Effective mass along ∇y from the ground state's density, in a centred rectangular lattice with plane group cm

In the infinite continuum, H = −∇² + (∇²√ρ)/√ρ has ground state √ρ, where

ρ = 1 + 0.2 C₁ + 0.3 C₂ − 0.4 C₃
C₁ = cos x cos y
C₂ = cos x sin y
C₃ = cos 2y

The coordinates are the phases of the reciprocal basis vectors, in which ∇² = ∂x² + 1.5∂y². For small k along ∇y the lowest band is φ|k|². Bound φ = m/m*, which is also a mean-field condensate's superfluid fraction at this density.

Bounds are rounded outwards (lower ones down, upper ones up). Percentages come from the printed numbers.

For periodic u, the state √ρ exp(iκ(y + u)) has energy κ²J, where J = ⟨ρ|∇(y + u)|²⟩ is a mean over the cell. The best u is exact to order κ², so φ = min J/1.5. Subdividing the cell proves 0.37 ≤ ρ ≤ 1.72, so φ ≥ 0.37. By Cauchy–Schwarz, any conserved current also gives a lower bound. A uniform one gives φ ≥ 1/⟨1/ρ⟩ ≥ 0.87, and straight streamlines (Leggett) the mean of each line's harmonic mean, φ ≥ 0.87. At fixed y, ρ averages to 1 − 0.4 cos 2y, so the best u(y) gives the harmonic mean of that, φ ≤ 0.92.

Any u has a residual r = ∇·ρ∇(y + u), and correcting it would lower J by exactly ⟨r (−∇·ρ∇)⁻¹ r⟩. Replacing ρ there by its extremes puts the minimum between J − R/0.37 and J − R/1.72, where R = ⟨r (−∇²)⁻¹ r⟩. These ten waves are needed, with −∇²f = tf:

wave | t | mean square
f₁ = cos x cos y | 2.5 | 1/4
f₂ = cos x sin y | 2.5 | 1/4
f₃ = sin 2y | 6 | 1/2
f₄ = cos 2x | 4 | 1/2
f₅ = cos 2y | 6 | 1/2
f₆ = cos 2x cos 2y | 10 | 1/4
f₇ = cos 2x sin 2y | 10 | 1/4
f₈ = cos x cos 3y | 14.5 | 1/4
f₉ = cos x sin 3y | 14.5 | 1/4
f₁₀ = sin 4y | 24 | 1/2

∇y·∇C₁ = −1.5 f₂, ∇y·∇C₂ = 1.5 f₁ and ∇y·∇C₃ = −3 f₃. So u = 0 has r = 0.45 f₁ − 0.3 f₂ + 1.2 f₃ and R = 0.45²×(1/4)/2.5 + 0.3²×(1/4)/2.5 + 1.2²×(1/2)/6 ≈ 0.1493, giving 0.73 ≤ φ ≤ 0.95, which gains nothing from below. Next vary u in f₁, f₂ and f₃.

−∇·(C₁∇f₁) = (1/2) f₄ + (3/4) f₅ + (5/4) f₆
−∇·(C₂∇f₁) = (3/4) f₃ + (5/4) f₇
−∇·(C₃∇f₁) = −(1/4) f₁ + (11/4) f₈
−∇·(C₁∇f₂) = (3/4) f₃ + (5/4) f₇
−∇·(C₂∇f₂) = (1/2) f₄ − (3/4) f₅ − (5/4) f₆
−∇·(C₃∇f₂) = (1/4) f₂ + (11/4) f₉
−∇·(C₁∇f₃) = (3/2) f₂ + (9/2) f₉
−∇·(C₂∇f₃) = (3/2) f₁ − (9/2) f₈
−∇·(C₃∇f₃) = 6 f₁₀

With coefficients c₁, c₂ and c₃, J = 1.5 − 0.225 c₁ + 0.15 c₂ − 1.2 c₃ + 0.65 c₁² + 0.225 c₁c₃ + 0.6 c₂² + 0.15 c₂c₃ + 3 c₃². Near its minimum, u = 0.14 f₁ − 0.15 f₂ + 0.2 f₃ has J ≈ 1.3540 and
r = −0.004 f₁ − 0.009 f₃ + 0.0085 f₄ − 0.05475 f₅ − 0.09125 f₆ − 0.015 f₇ + 0.424 f₈ − 0.345 f₉ + 0.48 f₁₀.
Then R ≈ 0.0104 (its largest parts being 46% from f₁₀, 30% from f₈ and 20% from f₉), so 0.883 ≤ φ ≤ 0.899. The best u has the symmetry of ∇y·∇ρ, and all such waves up to a cutoff give:

symmetrized waves in u | J/1.5 ≤ | φ ≥ | φ ≤ | width/(1 − φ) | time
5 with t ≤ 6 | 0.903 | 0.884 | 0.899 | 14% | 1 ms
14 with t ≤ 22 | 0.8988 | 0.8897 | 0.8969 | 6.8% | 0.9 ms
33 with t ≤ 46.5 | 0.89499 | 0.89450 | 0.89489 | 0.37% | 1 ms
75 with t ≤ 112 | 0.8947701 | 0.8947614 | 0.8947682 | 0.0065% | 1 ms
167 with t ≤ 250 | 0.89476613 | 0.89476607 | 0.89476612 | 4.8×10⁻⁵% | 2 ms

So 1.11761048 ≤ m*/m ≤ 1.11761056. Second order in ρ − 1 gives 1 − 0.1493/1.5, which is provably too high, by about 5.4% of 1 − φ. Along ∇x, φ lies in [0.986, 0.987], so that direction is lighter.

Changing the modulation gives:

ρ | second order | certified φ
1 + 0.1 C₁ + 0.15 C₂ − 0.2 C₃ | 0.975 | [0.975, 0.976]
1 + 0.3 C₂ − 0.4 C₃ | 0.907 | [0.906, 0.907]
1 + 0.2 C₁ − 0.4 C₃ | 0.914 | [0.905, 0.906]
1 + 0.2 C₁ + 0.3 C₂ | 0.981 | [0.980, 0.981]